Free energy of a sixteen-vertex model on the square lattice

Each edge of the infinite square lattice is empty (0) or carries a bond (1). A vertex has Boltzmann weight 3 with no bond; 2 with three bonds or four bonds; and is otherwise forbidden. Bound κ = lim Z^(1/N), where Z sums these weights on a rectangle of N vertices, with the outgoing edges free. The free energy per vertex is −kT ln κ.

Bounds are rounded outwards (lower ones down, upper ones up), and the gaps between them come from the printed numbers.

Let λₙ and μₙ be the growth factors of Z per row on an open strip and on a cylinder, with rows of n vertices. Building Z column by column instead uses a matrix S that is symmetric, because the weights are mirror symmetric. Rayleigh's principle for S, with half of a strip as trial vector, gives κ^(n−m) ≥ λₙ/λₘ for even m < n, and tr Sⁿ gives κⁿ ≤ μₙ for even n (Calkin–Wilf).

Each growth factor is the top eigenvalue of a transfer matrix T, in which a row stands for the n edges that lead to the next. Rows equivalent under spatial symmetry form one class. Entry (i, j) sums the weights of all rows of class j that can follow one of class i. Rows that are forbidden, or that nothing can follow, are left out.

With no vertices a row is one free edge, so λ₀ = 2.
Strip of 1, on 0, 1: T = [3 2; 2 6], so λ₁ = 7.
Strip of 2, on 00, 01, 11: T = [9 0 4; 0 10 8; 4 16 20] has the characteristic factor x³ − 39x² + 326x − 488, so λ₂ ≈ 27.968.
Cylinder of 2, joined both ways round, on 00, 01, 11: T = [9 0 4; 0 4 4; 4 8 12] has the characteristic factor x³ − 25x² + 144x − 80, so μ₂ ≈ 16.630.
Strip of 3, on 000, 001, 010, 011, 101, 111: T = [27 0 0 0 0 8; 0 18 0 8 0 16; 0 0 0 24 8 8; 0 8 12 32 16 24; 0 0 8 32 12 32; 8 32 8 48 32 64] maps (5, 11, 11, 24, 26, 53) to (559, 1238, 1208, 2676, 2864, 5856), so 1208/11 ≤ λ₃ ≤ 1238/11. Numerically, λ₃ ≈ 110.77.
Cylinder of 3, on 000, 001, 011, 111: T = [27 0 0 8; 0 0 8 8; 0 8 28 16; 8 24 48 32] maps (6, 5, 13, 26) to (370, 312, 820, 1624), so 370/6 ≤ μ₃ ≤ 820/13. Numerically, μ₃ ≈ 62.680.
Strip of 4, on 0000, 0001, 0010, 0011, 0101, 0110, 0111, 1001, 1011, 1111: T = [81 0 0 0 0 0 0 0 0 16; 0 54 0 0 0 0 16 0 0 32; 0 0 0 36 0 0 24 0 16 16; 0 0 36 88 0 0 16 0 32 48; 0 0 0 0 16 24 64 0 56 32; 0 0 0 0 48 36 48 16 32 32; 0 16 24 16 64 24 104 32 80 80; 0 0 0 0 0 16 64 36 0 64; 0 0 16 32 56 16 80 0 112 96; 16 64 32 96 64 32 160 64 192 208] maps (7, 16, 15, 33, 34, 32, 71, 37, 75, 156) to (3063, 6992, 6588, 14468, 15048, 14176, 31136, 16372, 32768, 68560), so 32768/75 ≤ λ₄ ≤ 14176/32. Numerically, λ₄ ≈ 438.98.
Cylinder of 4, on 0000, 0001, 0011, 0101, 0111, 1111: T = [81 0 0 0 0 16; 0 0 0 0 16 16; 0 0 52 0 32 32; 0 0 0 16 80 16; 0 16 32 40 104 48; 16 64 128 32 192 112] maps (2, 2, 5, 5, 10, 21) to (498, 496, 1252, 1216, 2440, 5232), so 1216/5 ≤ μ₄ ≤ 1252/5. Numerically, μ₄ ≈ 246.96.

Each eigenvalue lies between a Rayleigh quotient and the largest ratio (Tv)ᵢ/vᵢ of a positive vector (Collatz–Wielandt), and what follows uses those enclosures unrounded, or the exact values. The table takes the best m, and gives the least gap so far in ln κ over the estimated entropy, Δ ≈ 0.673 per vertex.
n | m | κ ≥ | κ ≤ | gap/Δ | time
1 | 0 | 3.5000 | – | – | <0.01 s
2 | 0 | 3.7394 | 4.0781 | 13% | <0.01 s
3 | 2 | 3.9606 | – | 4.3% | <0.01 s
4 | 2 | 3.9618 | 3.9643 | 0.094% | <0.01 s
5 | 4 | 3.9628 | – | 0.056% | <0.01 s
6 | 4 | 3.962889 | 3.962923 | 0.0013% | <0.01 s
7 | 6 | 3.962896 | – | 0.0010% | <0.01 s
8 | 6 | 3.96289642 | 3.96289720 | 2.9×10⁻⁵% | <0.01 s
9 | 8 | 3.96289653 | – | 2.5×10⁻⁵% | <0.01 s
10 | 8 | 3.962896541 | 3.962896563 | 8.2×10⁻⁷% | 0.01 s

Parity matters here: λ₂/λ₁ = 3.995 exceeds κ. The trial vector may also weight the states 0, 1 along each side of the strip: (1, 2) lifts √(λ₂/λ₀) from 3.73948 to 3.96224, and (1, 2) lifts √(λ₄/λ₂) from 3.9618174 to 3.9628916.

Altogether 1.3769752076 ≤ ln κ ≤ 1.3769752132. With all weights raised to the powers 1 ∓ 0.0002, μ₁₀ gives κ ≤ 3.962338853 and κ ≤ 3.963454353. As ln κ is convex in that power, chords to κ ≥ 3.962896541 bound its slope, the mean log weight per vertex: 0.703686 ≤ ⟨ln w⟩ ≤ 0.703744. So the entropy has 0.673231 ≤ ln κ − ⟨ln w⟩ ≤ 0.673290.